Which of these steps are valid? Checking proposed lower bounds for the ²P energy of Ge²⁵⁺

In Ge²⁵⁺, N = 7 electrons move around a fixed nucleus of charge Z = 32. In atomic units their nonrelativistic Hamiltonian is H = Σ h_i + Σ 1/r_ij, with h = −½∇² − Z/r and the second sum over the 21 pairs. We bound E, the lowest energy with total spin S = 1/2, orbital angular momentum L = 1 and even parity, in the continuum and not just in a basis set. H conserves those and the z components of S and L, so we fix them all. States and levels of H always mean those of this sector. Working is shown rounded, but the final bounds have been verified in interval arithmetic from the exact integrals. Bounds on E are rounded outwards, and other bounds may be too. Some working uses unrounded values, so its last digits may not match, and a number printed as zero may only be small.

Shells and pairs
The levels of h are −Z²/2n², which is −512 for the K shell (1s) and −128 for the L shell (2s and 2p). Call everything orthogonal to them external, or X. There h ≥ −Z²/18 = −56.9. The lowest occupation of the shells is K²L⁵, with a one-electron energy of −(13/8)Z² = −1664. Its only ²P term comes from the configuration 1s² 2s 2p⁴. Call it Φ. Here are the hydrogenic pair states, with the mean number of pairs that Φ has in each.
pair | number | ⟨r₁₂⟩ | ⟨1/r₁₂⟩
1s² ¹S | 1 | 0.06836 | 20.00
1s2s ¹S | 1/2 | 0.1928 | 7.418
1s2s ³S | 3/2 | 0.1957 | 6.014
1s2p ¹P° | 2 | 0.1596 | 8.316
1s2p ³P° | 6 | 0.1682 | 7.223
2s² ¹S | 0 | 0.2645 | 4.812
2s2p ¹P° | 2 | 0.2102 | 6.125
2s2p ³P° | 2 | 0.2783 | 4.250
2p² ¹S | 1/3 | 0.2135 | 6.938
2p² ³P | 4 | 0.2256 | 5.250
2p² ¹D | 5/3 | 0.2208 | 5.925
The pairs 2s² ¹S and 2p² ¹S have the same symmetry. The element between them is 0.05899 for r₁₂.

The upper bound
Summed over the pairs, the repulsion is 20.00 + (1/2)·7.418 + (3/2)·6.014 + 2·8.316 + 6·7.223 + 2·6.125 + 2·4.250 + (1/3)·6.938 + 4·5.250 + (5/3)·5.925 = 146.6, so the hydrogenic state has the energy −1517.4. With Z − q in place of Z in its orbitals, it has −(13/8)(Z² − q²) + 4.582(Z − q). That is least at q = 1.41, and gives E ≤ −1520.5. Hydrogenic orbitals with the separate charges 31.6 for 1s, 30.1 for 2s and 29 for 2p, made orthogonal in order of n, give E ≤ −1522.6.

A valid lower bound to start from
Bazley's inequality says that 1/r₁₂ ≥ Π(Π r₁₂ Π)⁻¹Π for any projector Π on pair states. For each pair we may choose Π according to where the other electrons are, since that commutes with everything that acts on the pair. Take Π to project on the KK, KL or LL pair states, whichever makes the number of K electrons 2. The resulting Hamiltonian conserves the occupation of the shells. With two K electrons, each pair within the K and L shells keeps a repulsion of 1/⟨r₁₂⟩. The exception is 2s² ¹S with 2p² ¹S, whose 2 × 2 matrix has to be inverted. That gives them 4.029 and 4.991, with −1.113 between them. All other pairs keep nothing.

Φ keeps a repulsion of 14.63 + (1/2)·5.186 + (3/2)·5.111 + 2·6.264 + 6·5.946 + 2·4.757 + 2·3.593 + (1/3)·4.991 + 4·4.433 + (5/3)·4.530 = 116.7, which gives an energy of −1547.3. Each other occupation that occurs in the sector has a floor under its energy.
occupation | one-electron energy ≥ | lowest term | repulsion kept | floor
K²L⁴X | −1592.9 | 1s² 2s² 2p² with 1s² 2p⁴ ³P | 83.2 | −1509.7
K²L³X² | −1521.8 | 1s² 2s² 2p with 1s² 2p³ ²P° | 58.8 | −1462.9
Of the remaining occupations that symmetry doesn't rule out, K²L²X³ has the lowest floor, −1411.7.
So −1547.3 ≤ E ≤ −1522.6. Here, as exercises, are some proposals for other steps that a proof might take. We set them knowing the answers, and any of them may be wrong on purpose. An operator inequality has to hold in every state, so one test function can refute it, but only an argument can confirm it.

Proposal 1
Keep part of the repulsion in all the other pair states too. With ψ = 2p² ¹S, V = 1/r₁₂ and Q = 1 − |ψ⟩⟨ψ|, use V ≥ 1.08|ψ⟩⟨ψ| + 0.5QVQ.
Check: Bazley's loss Δ = 6.938 − 1/0.2135 = 2.25 is a Schur complement: it is what the coupling QVψ costs when all of QVQ is there to resist it. With only 0.5 of QVQ left, the cost is Δ/0.5 = 4.51, and it is reached by f = [1 + c(r₁₂ − ⟨r₁₂⟩)]ψ with c = 1/(0.5⟨r₁₂⟩) = 9.37. So ψ can keep up to 2.430, and the step is valid.

Proposal 2
Turn a pair term into a one-electron term. If there are n L electrons, the number of pairs among them is at least 4n − 10.
Check: There are n(n − 1)/2 pairs. In Φ that is 10, against 10. Completing the square for any real n would need the constant 4.5²/2 = 10.125. But n is a whole number, and 4n − n(n − 1)/2 is then at most 10, which it reaches at n = 4. So the step is valid.

Proposal 3
By the Pauli principle, the pair state 2p² ¹S holds at most 3/2 pairs.
Check: Φ has 1/3. But pairs aren't fermions. That state is an equal sum over three pairs of spin orbitals, and each of those acts as a quasi-spin ½, up if it is full and down if it is empty. The number of pairs in the state is S₊S₋/3 = (S + M)(S − M + 1)/3. The most is at S = 3/2 and M = 1/2, which is 2p⁴ ¹S, with 2·2/3 = 4/3. So the step is valid.

Proposal 4
Use a mean field. Let σ be 2/3 of the spherically averaged density of Φ, and U its potential. Since Coulomb energies are positive, Σ 1/r_ij ≥ Σ U(r_i) − ½∫σU.
Check: The whole density has the classical energy J = 185. So in Φ the right side has the mean (2·2/3 − 4/9)J = 165, and the left side 147. So the step is false. The positive quantity includes each electron's energy with itself, which is infinite for a point. Onsager's repair spreads each electron over a sphere of radius a, averages U over it, and subtracts N/2a.

Proposal 5
Carry our bound over to the same term of Nb³⁴⁺ by scaling, which gives −1547.3·(41/32)² = −2540.1.
Check: With lengths in units of 1/Z, H/Z² is a fixed one-electron operator plus 1/Z times the repulsion. So E/Z² can only fall as Z rises, and a lower bound on it carries over to smaller charges only. A trial state for Nb³⁴⁺, with the charges 40.6 for 1s, 39.1 for 2s and 38 for 2p, made orthogonal in order of n, has the energy −2549.0. So the step is false.

Proposal 6
Suppose that an outer electron feels the screening potential 3/(r + 0.023). Make its levels exactly solvable, with 3/(r + 0.023) ≥ 1.8/r − 0.0083/r².
Check: Multiplied by r²(r + 0.023), this says that 1.20r² − 0.0331r + 0.000191 ≥ 0. That needs 0.0331 to be at most 2√(1.20·0.000191) = 0.0303. So the step is false. At r = 0.0138 the two sides are 81.5 and 86.9.

Proposal 7
For ψ = 1s2p ¹P°, start from Bazley's inequality for a higher power, 1/r₁₂³ ≥ |ψ⟩⟨ψ|/⟨r₁₂³⟩, and take the cube root of both sides.
Check: The two sides don't commute, but powers between 0 and 1 preserve inequalities between positive operators all the same (Löwner and Heinz). So the step is valid. With ⟨r₁₂³⟩ = 0.00711 it keeps 5.20, against 1/⟨r₁₂⟩ = 6.26.